Consistent marginals for the spin-3/2 Heisenberg J₁–J₂ chain with single-ion anisotropy and rhombic anisotropy

Each site n ∈ ℤ has a spin Sₙ of length 3/2 (ħ = 1), and

H = Σₙ [Sₙ·Sₙ₊₁ − 0.5 [Sₙ·Sₙ₊₂ + (Sᶻₙ)² + (Sˣₙ)² − (Sʸₙ)²]].

Bound the ground-state energy per site, e, by requiring a cluster's density matrix to look translation invariant.

Gaps and percentages come from the printed, rounded numbers, unless stated otherwise.

On S₁S₂S₃, sharing each term equally among its copies gives

K = (1/2) (S₁·S₂ + S₂·S₃) − (1/2) S₁·S₃ − (1/6) [(Sᶻ₁)² + (Sᶻ₂)² + (Sᶻ₃)² + (Sˣ₁)² − (Sʸ₁)² + (Sˣ₂)² − (Sʸ₂)² + (Sˣ₃)² − (Sʸ₃)²],

whose translates add up to H. The sectors of K begin at −5.25743 for even parity of the number of steps down from all spins up and −5.25743 for odd. So e ≥ −5.2575 (bounds are verified and rounded outwards). Averaged over translations, the true state has the same reduced density matrix (marginal) on S₁S₂ and S₂S₃, and minimizing ⟨K⟩ under that condition raises the bound to −5.2219. To see what matters, each row below requires one more operator to have the same mean on all its copies in the cluster. Each was picked for its gain and simplicity, from up to 13 tried at that step.

operator | copies' means in the previous optimal density matrix | e ≥ | part of the full gain so far
(Sˣₙ)² − (Sʸₙ)² | 0.99, 0.76, 0.99 | −5.2369 | 58%
(Sᶻₙ)² | 1.67, 1.56, 1.67 | −5.2225 | 98%

The multipliers of these conditions add terms that cancel between translates. Rounded, they give the certificate

K′ = 0.5 S₁·S₂ + 0.5 S₂·S₃ − 0.5 S₁·S₃ − 0.05 (Sᶻ₁)² − 0.4 (Sᶻ₂)² − 0.05 (Sᶻ₃)² − 0.05 [(Sˣ₁)² − (Sʸ₁)²] − 0.4 [(Sˣ₂)² − (Sʸ₂)²] − 0.05 [(Sˣ₃)² − (Sʸ₃)²].

The sectors of K′ begin at −5.2225 for even parity and −5.2225 for odd. So e ≥ −5.2225. The full −5.2219 uses all the conditions, in a separate certificate.

On S₁…S₄, equal shares give −5.1881, and equal marginals on S₁S₂S₃ and S₂S₃S₄ give −5.1422.

operator | copies' means in the previous optimal density matrix | e ≥ | part of the full gain so far | lost if only this row is dropped (from unrounded values)
(Sˣₙ)² − (Sʸₙ)² | 1.03, 0.82, 0.82, 1.03 | −5.1721 | 35% | 29%
SᶻₙSᶻₙ₊₁ | −1.32, −1.20, −1.32 | −5.1471 | 89% | 10%
SˣₙSˣₙ₊₁ | −1.253, −1.207, −1.253 | −5.1445 | 95% | 10%
(Sᶻₙ)² | 1.578, 1.553, 1.553, 1.578 | −5.1422 | 100% | 5%

Rounded, the multipliers of these conditions give

K″ = 0.35 S₁·S₂ + 0.3 S₂·S₃ + 0.35 S₃·S₄ − 0.25 S₁·S₃ − 0.25 S₂·S₄ − 0.05 (Sᶻ₁)² − 0.2 (Sᶻ₂)² − 0.25 (Sᶻ₃)² − 0.05 [(Sˣ₁)² − (Sʸ₁)²] − 0.2 [(Sˣ₂)² − (Sʸ₂)²] − 0.2 [(Sˣ₃)² − (Sʸ₃)²] − 0.05 [(Sˣ₄)² − (Sʸ₄)²] − 0.1 Sᶻ₁Sᶻ₂ + 0.3 Sᶻ₂Sᶻ₃ − 0.2 Sᶻ₃Sᶻ₄ − 0.1 Sˣ₁Sˣ₂ + 0.3 Sˣ₂Sˣ₃ − 0.2 Sˣ₃Sˣ₄.

The sectors of K″ begin at −5.144202 for even parity and −5.035 for odd. So e ≥ −5.14421. The last row's −5.1422 uses the multipliers before rounding, in a separate certificate.

Matrix-product states of bond dimension χ give e ≤ −4.867 (χ = 2), −4.910 (χ = 4), −4.920 (χ = 8), −4.921 (χ = 16) and −4.922 (χ = 32). The best product state found has −4.575, so the correlation energy is about 0.347. The table's three lower bounds impose no condition, equal means for the terms of H, and equal marginals. The gap from the third to −4.922 is given relative to the correlation energy.

cluster | states | no condition | terms of H | marginals | gap | time
S₁S₂S₃ | 64 | −5.2575 | −5.2225 | −5.2219 | 86% | 0.2 s
S₁…S₄ | 256 | −5.1881 | −5.1422 | −5.1422 | 63% | 0.5 s

Hence −5.1422 ≤ e ≤ −4.922. The lower bound comes from the marginals on S₁…S₄, by a separate certificate that is not printed. On S₁…S₄, operators outside H add nothing to the digits of −5.1422.

uncertified mean | optimum on 3 spins | on 4 | trial state
Sₙ·Sₙ₊₁ | −2.835 | −2.803 | −2.643
Sₙ·Sₙ₊₂ | 2.247 | 2.224 | 2.102
(Sᶻₙ)² | 1.569 | 1.551 | 1.702
(Sˣₙ)² − (Sʸₙ)² | 0.958 | 0.904 | 0.755

The optimum has entropy 1.00 bits on S₁S₂S₃ but 1.78 on S₁S₂, a drop that no translation-invariant state can have. On S₁…S₄ the drop is 1.7 bits.

With coefficient g on O = (Sˣₙ)² − (Sʸₙ)², equal marginals within S₁S₂S₃ and freshly optimized trial states with χ ≤ 16 give:

g | e ≥ | e ≤ | product state | gap | ⟨O⟩ at the optimum | in the trial state
−0.25 | −5.021 | −4.824 | −4.519 | 65% | 0.650 | 0.234
−0.5 | −5.2219 | −4.921 | −4.575 | 87% | 0.958 | 1.097
−0.75 | −5.494 | −5.262 | −4.984 | 83% | 1.198 | 1.450
−1 | −5.815 | −5.635 | −5.396 | 75% | 1.357 | 1.526
−1.5 | −6.540 | −6.419 | −6.229 | 64% | 1.522 | 1.600